Delsarte–Yudin bounds for 52 pure states on ℂP² with the logarithmic repulsion −ln r

N = 52 pure states of a system with 3 levels act as classical particles. Unit vectors x and y have the distance r = √(1 − |⟨x,y⟩|²). The energy E sums −ln r over all 1326 pairs, and E₀ is its minimum.

Bounds are rounded outwards (lower ones down, upper ones up). Gaps come from the printed bounds.

With t = |⟨x,y⟩|², a pair has f(t) = −½ ln(1 − t). The zonal polynomials of ℂP² are P₁ = (3t − 1)/2, P₂ = (10t² − 8t + 1)/3, P₃ = (35t³ − 45t² + 15t − 1)/4, P₄ = (126t⁴ − 224t³ + 126t² − 24t + 1)/5, P₅ = (462t⁵ − 1050t⁴ + 840t³ − 280t² + 35t − 1)/6, … By the addition theorem, each structure factor S_k = 1 + (1/26) Σ_pairs P_k(t) is a sum of squares. For h = Σ c_k P_k,
E = 1352 c₀ − 26 h(1) + Σ_pairs (f − h) + 26 Σ_(k≥1) c_k S_k,
so E₀ ≥ 1352 c₀ − 26 h(1) if h ≤ f and c₁, c₂, … ≥ 0.

Where should h touch f? The uniform moments are ⟨t^j⟩ = 1/3, 1/6, 1/10, 1/15, 1/21, … If S₁ to S_m vanished, a particle's 51 partners would have Σ t^j = 52⟨t^j⟩ − 1 = 49/3, 23/3, 21/5, 37/15, 31/21, … up to j = m. Rule m, the Gauss or Radau quadrature for these sums, puts w partners at each root t of a polynomial. As f's derivatives are nonnegative, its Hermite interpolant there is an h ≤ f. Each has c_k ≥ 0, and proves E₀ ≥ 26 Σ w f. The last column is the rule's own 1 + Σ w P_(m+1)(t), which no real configuration can make negative. All entries are calculated from the unrounded t and w.
m | polynomial | t (w) | f(t) | lower bound | S_(m+1)
1 | 153t − 49 | 0.320 (51) | 0.1930 | 255.9 | −8.1
2 | t(49t − 23) | 0 (16.2), 0.469 (34.8) | 0, 0.3169 | 286.6 | −5.3
3 | 215t² − 154t + 17 | 0.136 (29.85), 0.580 (21.15) | 0.07329, 0.4337 | 295.31 | −1.6
4 | t(85t² − 70t + 11) | 0 (6.3), 0.211 (27.52), 0.612 (17.18) | 0, 0.1188, 0.4735 | 296.468 | 0.90
At m = 5, 70t³ − 45t² + 1 has a root outside (0, 1). Rule 4 has S₆ = 4.1, S₇ = −1.4, S₈ = 0.99, S₉ = 1.1, S₁₀ = 1.5.

For an explicit h of degree 4, round the nodes to 0, 0.2, 0.2, 0.6, 0.6 (doubled where h is tangent). Calculated unrounded and shown to 6 decimals, f's divided differences are
order 0: 0, 0.111572, 0.111572, 0.458145, 0.458145
order 1: 0.557859, 0.625, 0.866434, 1.25
order 2: 0.335706, 0.603585, 0.958915
order 3: 0.446466, 0.888325
order 4: 0.736433
h = 0.557859t + 0.335706t(t − 0.2) + 0.446466t(t − 0.2)² + 0.736433t(t − 0.2)²(t − 0.6)
= 0.490902t + 0.363321t² − 0.289967t³ + 0.736433t⁴
= 0.244286 + 0.629489 P₁ + 0.281204 P₂ + 0.116485 P₃ + 0.029224 P₄.
Here f − h = t(t − 0.2)²(t − 0.6)² f⁽⁵⁾(ξ)/120 ≥ 0, h(1) = 1.300688 and E₀ ≥ 296.45.

Rule 4 violates S₇ ≥ 0. Linear programs go further, with h ≤ f proved in interval arithmetic.
degree | k > 4 held at S_k ≈ 0 | nearest shells t (w) with w ≥ 0.01, uncertified | lower bound | next S_k ≤ −0.002 (k ≤ 18) | seconds
7 | 7 | 0.028 (9.09), 0.23 (25.22), 0.616 (16.69) | 296.529 | S₈ = −0.36 | 0.03
8 | 7, 8 | 0.076 (7.86), 0.242 (23.01), 0.617 (16.5) | 296.545 | – | 0.04

The best of 1000 numerical descents has, numerically, 9 kinds of site, with t from 0 to 0.700. Its verified energy gives 296.545 ≤ E₀ ≤ 296.798. Random positions average 331.50, so the correlation energy (the amount that the upper bound saves) is 34.70. Relative to the correlation energy, the gap is 118% at degree 1, 29% at 2, 4.3% at 3, 0.95% at 4, 0.78% at 7 and 0.73% at 8.

Of the remaining gap of 0.253, Σ (f − h) supplies 53.2% (all shares are uncertified, and from unrounded values). Here the trial's pairs are assigned to the relaxed optimum's nearest shell in t:
r | partners, relaxed | partners, trial | share of gap
0.619 | 16.5 | 17.15 | 45.4%
0.871 | 23.0 | 19.77 | 7.0%
0.961 | 7.86 | 9.54 | 0.5%
1.000 | 3.63 | 4.54 | 0.3%
The S_k supply 46.8%. Forbidding P_k at degree 8 adds the last column to the relative gap. A 0 means zero within the solvers' tolerance.
k | c_k | relaxed S_k | trial S_k | share of gap | loss
1 | 0.631 | 0 | 2.2×10⁻⁶ | under 0.1% | 671%
2 | 0.284 | 0 | 0.00013 | 0.4% | 98%
3 | 0.119 | 0 | 0.0044 | 5.5% | 26%
4 | 0.0312 | 0 | 0.042 | 13.5% | 2.8%
5 | 0 | 1.2 | 1.6 | 0% | 0
6 | 0 | 3.1 | 2.2 | 0% | 0
7 | 0.00373 | 0 | 0.40 | 15.3% | 0.22%
8 | 0.00199 | 0 | 0.59 | 12.1% | 0.047%

No slack term can exceed the gap, so a ground state has every r ≥ 0.25 (by interval bounds on the last f − h; the trial's least is 0.547) and S₁ ≤ 0.253/(26c₁) ≤ 0.016.